Jaynes–Cummings–Hubbard model on the Kekulé honeycomb lattice at filling 1

Each site of the infinite Kekulé honeycomb lattice (disjoint hexagons, joined by link bonds) holds any number of photons a, and one two-level atom with lowering operator σ, so that n = a†a + σ†σ counts excitations. A site has 2 hexagon bonds and 1 link bond.
H = −Σ_hexagon K_ij − ¼ Σ_link K_ij + Σ u_i, with K_ij = a_i†a_j + h.c. and u = −20(a†σ + σ†a).
Bound e, the lowest energy per site at mean density ⟨n⟩ = 1.

Bounds and percentage ranges are rounded outwards (lower ends down, upper ends up), and the tail's coefficients down. Gaps and other percentages come from the printed numbers.

Anderson's bound writes H as a sum of overlapping cluster Hamiltonians h, each at least its lowest level. A chemical potential handles the density: replacing u by v = u + 11.4n shifts e by 11.4. Each h conserves N = Σ n, so small N can be diagonalized (levels at or near the minimum are rounded down, to certified floors). For the tail of large N, h is bounded by a sum of one-site floors, since ±K_ij ≤ n_i + n_j, and a tangent to the lower polariton, −20√n, gives u ≥ −15 − (20/3)n.
A hexagon bond has h = −K₁₂ + (4/9)(v₁ + v₂). On |σ, σ⟩, |a, σ⟩, |a, a⟩, |aσ, 0⟩, |a², 0⟩ (symmetrized) it is [152/15, −(80/9)√2, 0, 0, 0; −(80/9)√2, 152/15, −(80/9)√2, −1, 0; 0, −(80/9)√2, 152/15, 0, −2; 0, −1, 0, 152/15, −(80/9)√2; 0, 0, −2, −(80/9)√2, 152/15]. For N = 0…4 the lowest levels are 0, −4.336, −7.9149, −7.89, −7.26. For whole n the floor is (149/135)n − 20/3 ≥ 1.1n − 20/3 on each end, so h ≥ 1.1N − 40/3, which is at least −7.8334 from N = 5 on.
A link bond has 1/4 times the h of a hexagon bond.
So e ≥ −11.4 − 7.9149 + 1/2 × (−1.9788) ≥ −20.305.

For the star of bonds around a site, let h be 0.79u + 11.71n at the centre, plus the mean of 0.17u + 2.91n − K over its 2 hexagon neighbours, plus 0.04u + 0.75n − 0.125K for its link neighbour. For N = 0…7 the lowest levels are 0, −4.141, −4.483, −4.738, −4.7921, −4.402, −3.955, −3.474, and none is below −2.965 from there to N = 29. For whole n the floor is 5.3183n − 11.85 ≥ 0.35n − 11.85 on the centre, (233/600)n − 1.275 ≥ 0.35n − 1.275 on each of 2 tips and (43/120)n − 0.6 ≥ 0.35n − 0.6 on one tip, so h ≥ 0.35N − 15, which is at least −4.5 from N = 30 on. The stars add up to H with u replaced by u + 15.37n, so e ≥ −15.37 − 4.7921 ≥ −20.163.

Trial states bound e from above. The best Gutzwiller product of one-site states that was found has n = 1. On-site energy −20 and hopping 0 give e ≤ −20.000. Products of clusters of 2 sites, holding 1/2 of the hexagon bonds, give −20.061. Those of 4 sites, holding 2/3 of the hexagon bonds and 1/6 of the link bonds, give −20.084. A pair gas starts from n = 1 everywhere, each site in its lowest state, with energy −20. Exciting a bond to the normalized first-order correction to its two sites costs Δ = 200/17, with matrix element τ = 1.213 and 0.3032 on hexagon and link bonds. Let ψ be the square root of a distribution that excites disjoint bonds with weight y² each, y = 0.1 and 0.025. As ψ ≥ 0 and no off-diagonal element of H is positive, other hops can be dropped, and a bond that is excited with probability w adds at most w(Δ − 2τ/y). The monomer–dimer recursion gives w ≥ 0.009698 and 0.0006006. With 1 and 1/2 bonds per site that adds at most −0.124, so e ≤ −20.124.

In the table, a cluster's bonds first have equal weights within a class, each with its share of its ends. Then each u, n and bond gets its own weight. The chemical potential is optimized for every entry. Sectors up to the listed N (lower for a row's smaller clusters) are certified one by one, on symmetric states, which hold the lowest level by Perron–Frobenius. An asterisk means that the tail's floor is reached, so a higher N could do better. Gaps from the reweighted bounds to −20.124 are relative to T = 0.243, the size of the retained hopping energy in the pair gas.
clusters | sites | N ≤ | states in the largest sector | e ≥ (equal) | e ≥ (reweighted) | gap | seconds
bonds | 2, 2 | 18 | 37 | −20.305 | −20.305 | 74% | 0.1
pairs of adjacent bonds of one class + link bonds | 3, 2 | 15 | 466 | −20.225 | −20.203 | 33% | 0.9
stars | 4 | 26 | 24181 | −20.188* | −20.162* | 16% | 12

For the stars, leaving the weights of n or of u unoptimized gives −20.180 or −20.185. With all weights free, also making equivalent sites agree on every P(n) up to n = 4 gives −20.156. Thus −20.156 ≤ e ≤ −20.124, and the Gutzwiller bound is too high by 51% to 65% of T.

With the hopping scaled by s, using reweighted pairs of adjacent bonds of one class + link bonds:
s | e ≥ | Gutzwiller e ≤
1/4 | −20.012 | −20.000
1/2 | −20.048 (limited by the tail) | −20.000
3/4 | −20.111 (limited by the tail) | −20.000
5/4 | −20.324 | −20.000
3/2 | −20.476 | −20.006
2 | −20.866 | −20.247
As e is concave in s, the true hopping energy at s = 1 is at least (−20.476 + 20.124)/0.5 = −0.704 and at most (−20.124 + 20.048)/0.5 = −0.152.